A lower bound on the ²S energy of Fe²³⁺, starting from three moments of the distance between electrons

In Fe²³⁺, N = 3 electrons move around a fixed nucleus of charge Z = 26. In atomic units their nonrelativistic Hamiltonian is H = Σ h_i + Σ 1/r_ij, with h = −½∇² − Z/r and the second sum over the 3 pairs. We bound E, the lowest energy with total spin S = 1/2, orbital angular momentum L = 0 and even parity, in the continuum and not just in a basis set. H conserves those and the z components of S and L, so we fix them all. States and levels of H always mean those of this sector. Working is shown rounded, but the final bounds have been verified in interval arithmetic from the exact integrals. Bounds on E are rounded outwards, and the windows between them come from the printed numbers. Some other working uses unrounded values, so its last digits may not match, and a number printed as zero may only be small.

Shells and pairs
The levels of h are −Z²/2n², which is −338 for the K shell (1s) and −84.5 for the L shell (2s and 2p). Call everything orthogonal to them external, or X. There h ≥ −Z²/18 = −37.56. The lowest occupation of the shells is K²L, with a one-electron energy of −(9/8)Z² = −760.5. Its only ²S term comes from the configuration 1s² 2s.

The mean of any function of r₁₂ in a pair state is a combination of the direct and exchange radial integrals F^k and G^k of its k-th Legendre component. For Z = 1 these are:
integral | r₁₂ | 1/r₁₂ | 1/r₁₂²
F⁰(1s,1s) | 35/16 | 5/8 | 2/3
F⁰(1s,2s) | 1007/162 | 17/81 | 0.09007
G⁰(1s,2s) | −896/19683 | 16/729 | 512/10935

They scale as 1/Z, Z and Z². Here are the pair states at Z = 26, with the mean number of pairs that the ²S term has in each.
pair | number | integrals | ⟨r₁₂⟩ | ⟨1/r₁₂⟩ | ⟨1/r₁₂²⟩
1s² ¹S | 1 | F⁰ | 0.08413 | 16.25 | 450.7
1s2s ¹S | 1/2 | F⁰ + G⁰ | 0.2373 | 6.027 | 92.54
1s2s ³S | 3/2 | F⁰ − G⁰ | 0.2408 | 4.886 | 29.23

The upper bound
Summed over the pairs, the repulsion is 16.25 + (1/2)·6.027 + (3/2)·4.886 = 26.59, so the hydrogenic state has the energy −733.91. With Z − q in place of Z in its orbitals, it has −(9/8)(Z² − q²) + 1.023(Z − q). That is least at q = 0.455, and gives E ≤ −734.13. Hydrogenic orbitals with the separate charges 25.7 for 1s and 25 for 2s, made orthogonal in order of n, give E ≤ −734.22.

A first lower bound
Bazley's inequality says that 1/r₁₂ ≥ Π(Π r₁₂ Π)⁻¹Π for any projector Π on pair states. For each pair we may choose Π according to where the other electrons are, since that commutes with everything that acts on the pair. Take Π to project on the KK or KL pair states, whichever makes the number of K electrons 2, and Π = 0 if neither does. The resulting Hamiltonian conserves the occupation of the shells. With two K electrons, each pair within the K and L shells keeps a repulsion of 1/⟨r₁₂⟩. All other pairs keep nothing.

In K²L the repulsion kept is 11.89 + (1/2)·4.214 + (3/2)·4.152 = 20.22, which gives an energy of −740.28. Each other occupation that occurs in the sector has a floor under its energy.
occupation | one-electron energy ≥ | lowest term | repulsion kept | floor
K²X | −713.56 | 1s² ¹S | 11.89 | −701.67
KL² | −507.00 | – | 0 | −507.00
KLX | −460.06 | – | 0 | −460.06
KX² | −413.11 | – | 0 | −413.11
L³ | −253.50 | – | 0 | −253.50
L²X | −206.56 | – | 0 | −206.56
LX² | −159.61 | – | 0 | −159.61
The only remaining occupation that symmetry doesn't rule out is X³, with a floor of −112.67.
Every floor is higher, so E ≥ −740.28.

Spending the spare energy
The other occupations have energy to spare, and we can trade it for more repulsion in the lowest one. Write V = 1/r₁₂, W = Π(Π r₁₂ Π)⁻¹Π and Q = 1 − Π. Bazley's inequality loses Δ = ΠVΠ − W. For any operator Y, expanding (1 − r₁₂Y)†V(1 − r₁₂Y) ≥ 0 gives V ≥ Y + Y† − Y†r₁₂Y. With Y = (1 − τ)W + τVΠ, that is V ≥ ΠVΠ − (1 − τ)²Δ + τ(QVΠ + ΠVQ). The last term takes the pair out of Π, and we remove it by completing a square with any κ > 0:
V ≥ ΠVΠ − (1 − τ)²Δ − τ²σ²/κ − κQ, where σ² = ΠV²Π − (ΠVΠ)².
The best τ is Δκ/(Δκ + σ²), which recovers τΔ. In return, a pair that is outside Π now attracts with strength κ. We use this only where the other electrons' shells are those of K²L less a pair in Π, with its own κ and τ for KK and KL pairs, and keep Bazley's inequality elsewhere.

For example, 1s2s ³S has Δ = 4.886 − 1/0.2408 = 0.734 and σ² = 29.23 − 4.886² = 5.36. For small κ a class of pairs recovers about κΔ²/σ². Q can be divided as well. Let a pair with both electrons external pay κ′ in place of κ. If σ′² is the share of σ² that comes from such states, then σ²/κ becomes (σ² − σ′²)/κ + σ′²/κ′. Finding σ′² takes further exact integrals, beyond the three moments. Summed over the pairs:
pairs | Δ | σ² | σ′² | Δ²/σ²
KK | 4.36 | 187 | 130 | 0.10
KL | 2.01 | 36.1 | 13.3 | 0.11

Each other occupation pays for every pair whose removal leaves the same shells as removing a pair from K²L. Its spare energy, the height of its floor above −740.28, has to cover both that payment and the gain in the bound.
occupation | spare energy | payment
K²X | 38.61 | 2κ_KL
KL² | 233.3 | 2κ_KK + κ_KL
KLX | 280.2 | κ_KK + κ_KL
KX² | 327.2 | κ′_KL
L³ | 486.8 | 3κ_KK
L²X | 533.7 | 2κ_KK
LX² | 580.7 | κ′_KK

The occupation with the least to spare for each payment is K²X. A unit of its spare energy buys at first 0.11/2 = 0.056 from KL pairs, if κ′ = κ. It pays nothing for KK pairs, so only the other occupations limit κ_KK. We optimize the prices in several forms, to two digits, and note which occupation has the least left over.
form | κ_KK | κ_KL | κ′_KK | κ′_KL | least left over | gain
all equal | 18 | 18 | 18 | 18 | K²X | 2.30
only KK pairs | 110 | 0 | 110 | 0 | KL² | 3.14
only KL pairs | 0 | 18 | 0 | 18 | K²X | 1.00
κ′ = κ in each class | 100 | 17 | 100 | 17 | K²X | 4.03
all free | 100 | 16 | 570 | 320 | K²X | 4.85

The proof
KK pairs: σ²/κ is 57.1/100 + 130/570 = 0.798, so take τ = 0.85 ≈ 4.36/(4.36 + 0.798). The loss is 0.15²·4.36 + 0.85²·0.798 = 0.675.
KL pairs: σ²/κ is 22.8/16 + 13.3/320 = 1.47, so take τ = 0.58 ≈ 2.01/(2.01 + 1.47). The loss is 0.42²·2.01 + 0.58²·1.47 = 0.849.
So K²L keeps a repulsion of 26.59 − 1.52 = 25.07, for an energy of −735.43. After paying, the lowest other floors are −701.67 − 2·16 = −733.67 for K²X, −413.11 − 320 = −733.11 for KX² and −159.61 − 570 = −729.61 for LX².

Result
−735.44 ≤ E ≤ −734.22. The window of 1.22 is 4.6% of the hydrogenic state's repulsion, where Bazley's inequality alone left 6.06.